The magnetization curve of the spin-(½, 1, ½) Heisenberg chain of linked triangles

Each cell n ∈ ℤ has spins aₙ, bₙ and cₙ of lengths ½, 1 and ½ (ħ = 1), and

H = H₀ − h Sᶻ_total, with H₀ = Σₙ [aₙ·bₙ + bₙ·cₙ + aₙ·cₙ − 0.25 cₙ·aₙ₊₁].

Bound M, the ground state's Sᶻ per cell, for h ≥ 0.

Bounds on energies, M and h are rounded outwards (lower ones down, upper ones up). Widths come from the printed bounds.

Let e(h) be the ground-state energy per cell. At h = 1.8, the translates of

K = a₂·b₂ + b₂·c₂ + a₂·c₂ − 0.125 c₁·a₂ − 0.125 c₂·a₃ − 1.75 aᶻ₂ − 0.05 aᶻ₃ − 1.8 bᶻ₂ − 1.8 cᶻ₂

add up to H. The lowest sectors of K begin at −2.535 for total Sᶻ = 0 (14 states), −2.6331 for 1 (11), −2.614 for 2 (5) and −2.4125 for 3 (1). So e(1.8) ≥ −2.634.

Below, L ≤ e comes in the same way from clusters of up to eight spins, with the best added operator that cancels between translates. These are separate certificates, which are not printed, and L(1.8) = −2.5893 improves on the bound from K. A matrix-product state with ⟨H₀⟩ ≤ ε and magnetization m (both rounded safely) gives e ≤ U = ε − hm, rounded up. Reversing all spins shows that M ≥ 0 for h > 0. A ground state at h is a trial state at h′, so (h′ − h)M ≤ U(h) − L(h′), and the best h′ on each side gives the last column. A cluster certificate proves M = 2 for h > 2.001.

h | ε | m | U | L | proved M
0 | −1.75549 | 0 | −1.75549 | −1.75551 | within ±0.00003
0.2 | −1.75549 | 0 | −1.75549 | −1.75551 | 0 to 0.00004
0.4 | −1.75549 | 0 | −1.75549 | −1.75551 | 0 to 0.00005
0.6 | −1.75549 | 0 | −1.75549 | −1.75551 | 0 to 0.00010
0.8 | −1.75549 | 0 | −1.75549 | −1.75551 | 0 to 0.18
1 | −0.812 | 0.976 | −1.788 | −1.7912 | 0.16 to 1.01
1.2 | −0.7881 | 1 | −1.9881 | −1.9893 | 0.984 to 1.002
1.4 | −0.7881 | 1 | −2.1881 | −2.1893 | 0.9940 to 1.0030
1.6 | −0.7881 | 1 | −2.3881 | −2.3893 | 0.9970 to 1.0060
1.8 | −0.7881 | 1 | −2.5881 | −2.5893 | 0.99 to 1.13
2 | 1.18751 | 2 | −2.81249 | −2.81251 | 1.11 to 2
2.2 | 1.1875 | 2 | −3.2125 | −3.2125 | 2

The trial energy −1.75549 exceeds L(0.8) by at most 0.00002, so M ≤ 0.00002/(0.8 − h) below 0.8. For 0 < h ≤ 0.6, this keeps M within 0 to 0.00010. The trial state at h = 0 has, averaged over n, ⟨aₙ·bₙ⟩ = −0.997, ⟨bₙ·cₙ⟩ = −0.997, ⟨aₙ·cₙ⟩ = 0.248 and ⟨cₙ·aₙ₊₁⟩ = 0.043.

The trial energy −0.7881 − h exceeds L(1.2) by at most 0.0012 and L(1.8) by at most 0.0012, so 1 − 0.0012/(h − 1.2) ≤ M ≤ 1 + 0.0012/(1.8 − h) in between. For 1.35 ≤ h ≤ 1.65, this keeps M within 0.992 to 1.008, where 1 is 1/2 of saturation. The trial state at h = 1.2 has, averaged over n, ⟨aᶻₙ⟩ = 0.142, ⟨bᶻₙ⟩ = 0.716, ⟨cᶻₙ⟩ = 0.142, ⟨aₙ·bₙ⟩ = −0.292, ⟨bₙ·cₙ⟩ = −0.292, ⟨aₙ·cₙ⟩ = −0.164 and ⟨cₙ·aₙ₊₁⟩ = 0.161.

At h = 1.6, the rows 1.2 and 1.8 give (−1.9893 + 2.3881)/0.4 ≤ M ≤ (−2.3881 + 2.5893)/0.2. That interval depends on the cluster (a run of sites in the order a₁, b₁, c₁, a₂, …) as follows. The row c₁…a₃ beats the −2.634 of K on the same cluster, because K has only simple weights and no other added operator.

best of up to three clusters of each length, by the sum of both L | L(1.2) | L(1.8) | M(1.6) | width, as a part of saturation | time
a₁…a₂ | −2.002 | −2.601 | 0.965 to 1.065 | 5.0% | 0.07 s
c₁…a₃ | −1.992 | −2.5938 | 0.990 to 1.029 | 2.0% | 0.08 s
a₁…c₂ | −1.9919 | −2.5918 | 0.990 to 1.019 | 1.5% | 0.2 s
a₁…a₃ | −1.9895 | −2.5895 | 0.996 to 1.007 | 0.55% | 0.6 s
first table (up to 8 spins) | −1.9893 | −2.5893 | 0.9970 to 1.0060 | 0.45% | 4 s

The rounded table can't prove an exactly flat plateau, but it limits how wide one can be. A state of magnetization M has ⟨H₀⟩ ≥ L + hM for every row of the first table. To be a ground state it must lie at or below every trial energy, which is possible only between the fields listed here for chosen values of M.

M | ⟨H₀⟩ ≥ | lowest h | highest h
0 | −1.75551 | 0 | (−0.812 + 1.75551)/0.976 ≤ 0.97
1 | −0.7893 | (−0.7893 + 1.75549)/1 ≥ 0.96 | (1.1875 + 0.7893)/(2 − 1) ≤ 1.98